Heat-bath dynamics of sequences of 4 letters with forbidden neighbours

Each site of an infinite chain holds one of a, b, c, d. There may be no string bd, cb, cd, da, dc or dd. All allowed configurations have equal weight. At rate 1 each site is redrawn given all the others. Bound the generator's gap Δ in equilibrium.

All bounds are rounded outwards (lower ones down, upper ones up). The percentage width comes from the printed bounds.

Minus the generator is H = Σhᵢ, with projectors hᵢ = 1 − (conditional average over site i). In each context, with a dot for that site, the odds of a:b:c:d are
1:1:1:0 in a·a a·c b·a b·c
1:1:0:1 in a·b
1:1:0:0 in b·b
1:0:1:0 in c·a c·c
Elsewhere its value is forced.
The moves connect all fillings of 3 or more sites, so only constants are invariant.

H² is H plus anticommutators, and only nearby ones can be negative. They obey {hᵢ,hⱼ} ≥ −c(hᵢ + hⱼ), with c the largest canonical correlation below 1 between the two sites, given the rest. The leading cases, one for each nonzero value:
context | joint weights | c²
a··a | [[1,1,1,0], [1,1,1,0], [1,0,1,0], [0,1,0,0]] | 1/3
b··a | [[1,1,1,0], [1,1,1,0], [1,0,1,0], [0,0,0,0]] | 1/9
b··b | [[1,1,0,1], [1,1,0,0], [1,0,0,0], [0,0,0,0]] | (9x − 1)(4x − 1) = 0, x = 1/4
c··a | [[1,1,1,0], [0,0,0,0], [1,0,1,0], [0,0,0,0]] | 1/6
So c ≤ 0.578: H² ≥ (1 − 2c)H has coefficient −0.156 and fails.

The transfer matrix on a, b, c, d is [[1,1,1,1], [1,1,1,0], [1,0,1,0], [0,1,0,0]]. From x(x³ − 3x² + x − 1) = 0 its top eigenvalue is 2.769, with left vector (1, 0.7693, 1, 0.3611) and right (1, 0.8846, 0.5652, 0.3194). Unrounded, these give P(aa) = 0.1529, P(ab) = 0.1353, P(ac) = 0.0864, P(ad) = 0.0489, P(ba) = 0.1177, P(bb) = 0.1041, P(bc) = 0.0665, P(ca) = 0.1529, P(cc) = 0.0864, P(db) = 0.0489.

Upper bounds. A test function Σₓe^(ikx)uₓ gives Δ ≤ f/S, its Dirichlet form over its variance, per site. Below, [w] is 1 where the string w occurs and 0 elsewhere. For u = [b] − [c] at k = 0, f sums probability × rate × |change|² over one direction of each move that contributes: (d→b) 0.04886 × 1/3 × 1; a(b→a) 0.1353 × 1/3 × 1; a(c→a) 0.08644 × 1/3 × 1; a(c→b) 0.08644 × 1/3 × 4; b(b→a)a 0.04249 × 1/3 × 1; b(b→a)b 0.03758 × 1/2 × 1; b(b→a)c 0.02401 × 1/3 × 1; b(c→a) 0.06650 × 1/3 × 1; b(c→b) 0.06650 × 1/3 × 4; c(c→a) 0.08644 × 1/2 × 1. S is the Fourier sum of the covariances at all distances, and both come from unrounded values. The best few distinct bounds from each length of string, with k the best multiple of π/2 or π/3 for each u:
u | mean | covariance at distance 0, 1, … | k | S | f | Δ ≤
[c] | 0.239 | 0.182, 0.0291, 0.00513 | 0 | 0.2481 | 0.1452 | 0.586
[d] | 0.0489 | 0.0465, −0.00239, −0.00239 | π/2 | 0.05146 | 0.03257 | 0.633
[b] − [c] | 0.0489 | 0.525, 0.122, 0.0143 | 0 | 0.7863 | 0.4005 | 0.510
[c] − [d] | 0.191 | 0.252, 0.0501, −0.00278 | 0 | 0.342 | 0.178 | 0.521
[ad] | 0.0489 | 0.0465, −0.00239, −0.00239 | π/2 | 0.05146 | 0.03257 | 0.633
[cc] | 0.0864 | 0.0790, 0.0237, 0.00380 | 0 | 0.1351 | 0.1269 | 0.940
Optimizing u on 2, 3, 4, 5 sites (6, 18, 50, 138 parameters, 0.2 s) gives Δ ≤ 0.376, 0.3590, 0.3581, 0.3580 at k = 19π/48.

Lower bounds. Let εₘ be the least nonzero level of m consecutive terms with the worst fixed boundary. Terms more than 1 apart commute, so their products are ≥ 0, and ‖h‖ ≤ 1. Squaring the block and adding its translates, as Knabe did, then gives Δ ≥ (mεₘ − 1)/(m − 1). Gosset and Mozgunov's weights j(m + 1 − j) on the terms give (35/32)(ε₅ − 1/7) at m = 5. A semidefinite program also finds a γ for which H² − γH splits into positive m-term pieces and positive distant products, so Δ ≥ γ.
m | largest matrix | εₘ ≥ | that boundary | Knabe | Gosset–Mozgunov | unknowns in the program | γ | seconds
2 | 9 | 0.4226 | a…a | none | none | 18 | 0.104 | 0.09
3 | 25 | 0.3500 | a…b | 1/40 | 5/72 | 204 | 0.339 | 0.2
4 | 69 | 0.3404 | c…b | 0.120 | 0.167 | 1754 | 0.3559 | 4
5 | 191 | 0.3559 | c…b | 0.194 | 0.233 | – | not run | 0.1

So 0.3559 ≤ Δ ≤ 0.3580, a width of 0.59% of the upper bound.